Casimir bounds for Fe₄ as a sulfide-bridged chain

All 4 sites are Fe³⁺ (s = 5/2). H = Σ J Sᵢ·Sⱼ over 3 bonds (model values, cm⁻¹):
J = 400 on 1–2, 2–3, 3–4
Bound E₀, the lowest of its 1296 energies, by splitting H into solvable pieces.

Bounds are rounded outwards (lower ones down, upper ones up). Gaps, the slack and its shares come from the printed numbers.

If H is a sum of pieces, E₀ is at least the sum of their lowest eigenvalues. S(A) sums the spins on the sites A, so S(A)² = Σ s(s+1) + 2Σ Sᵢ·Sⱼ. Two such spins of sizes a and b, coupled to c (written a ⊗ b → c), have S(A)·S(B) = [c(c+1) − a(a+1) − b(b+1)]/2. Images are under (1 4)(2 3).

Minimizing each bond, E₀ ≥ −3×400×(5/2)×(5/2 + 1) = −10500. That would need S₂·S(1,3) = −2×8.75 = −17.5, below its minimum −15.

A star is a site with some of its neighbours. A linear program shares the couplings among stars:
  200 S₂·S(1,3) ≥ −200×(5/2)×(5 + 1) = −3000; likewise S₃·S(2,4)
  200 S₁·S₂ ≥ −200×(5/2)×(5/2 + 1) = −1750; likewise S₃·S₄
Pairs in several pieces get their full J: 2×200 = 400 on 1–2, 2–3 (and pairs equivalent by symmetry). So E₀ ≥ −2×3000 − 2×1750 = −9500.

Any state's mean energy bounds E₀ from above. A collinear state with 2, 4 down satisfies every bond and gives −3×2500 = −7500. In a coupled state Sᵢ acts as gᵢS(A) (projection theorem), with g = 1 at first. Joining A to B adds the energy K times the product S(A)·S(B), where K = Σ J gᵢgⱼ over the bonds between them:
  Align S(1,3) to 5: g = 1/2.
  Align S(2,4) to 5: g = 1/2.
  S(1,3) with S(2,4), 5 ⊗ 5 → 0: product (0 − 30 − 30)/2 = −30, K = 3×400×(1/2)×(1/2) = 300, energy −9000.
So E₀ ≤ −9000, with S = 0.

method | certified E₀ | relative gap to −9104.9
3 bonds | ≥ −10500.0 | 15%
+ 2 stars | ≥ −9500.0 | 4.3%
+ mixtures of S(A)², S(B)², S(A)·S(B) (<0.1 s) | ≥ −9500.0 | 4.3%
SDP, ⟨O†O⟩ ≥ 0 for O linear in the spins (4 moments, <0.1 s) | ≥ −10500.1 | 15%
SDP, O quadratic (17 moments, <0.1 s) | ≥ −9113.1 | 0.090%
collinear | ≤ −7500.0 | 18%
coupled | ≤ −9000.0 | 1.2%
diagonalization (blocks ≤ 24, <0.1 s) | −9105.0 to −9104.9 | 0

Uncertified ⟨Sᵢ·Sⱼ⟩, averaged over images, in the ground state (coupled state in brackets): −7.95 (−7.50) on 1–2, −6.87 (−7.50) on 2–3. The last split's slack, −9104.9 + 9500 = 395.1, divides among its pieces by how far their means in that state (from unrounded correlations) exceed their minima:
piece | mean | minimum | share with images
200 S₁·S₂ | −1590 | −1750 | 81%
200 S₂·S(1,3) | −2963 | −3000 | 19%

Diagonalization finds S = 0 for the ground state. It puts other total spins, led by 1, above −8915.0, so at least 189.9 cm⁻¹ higher.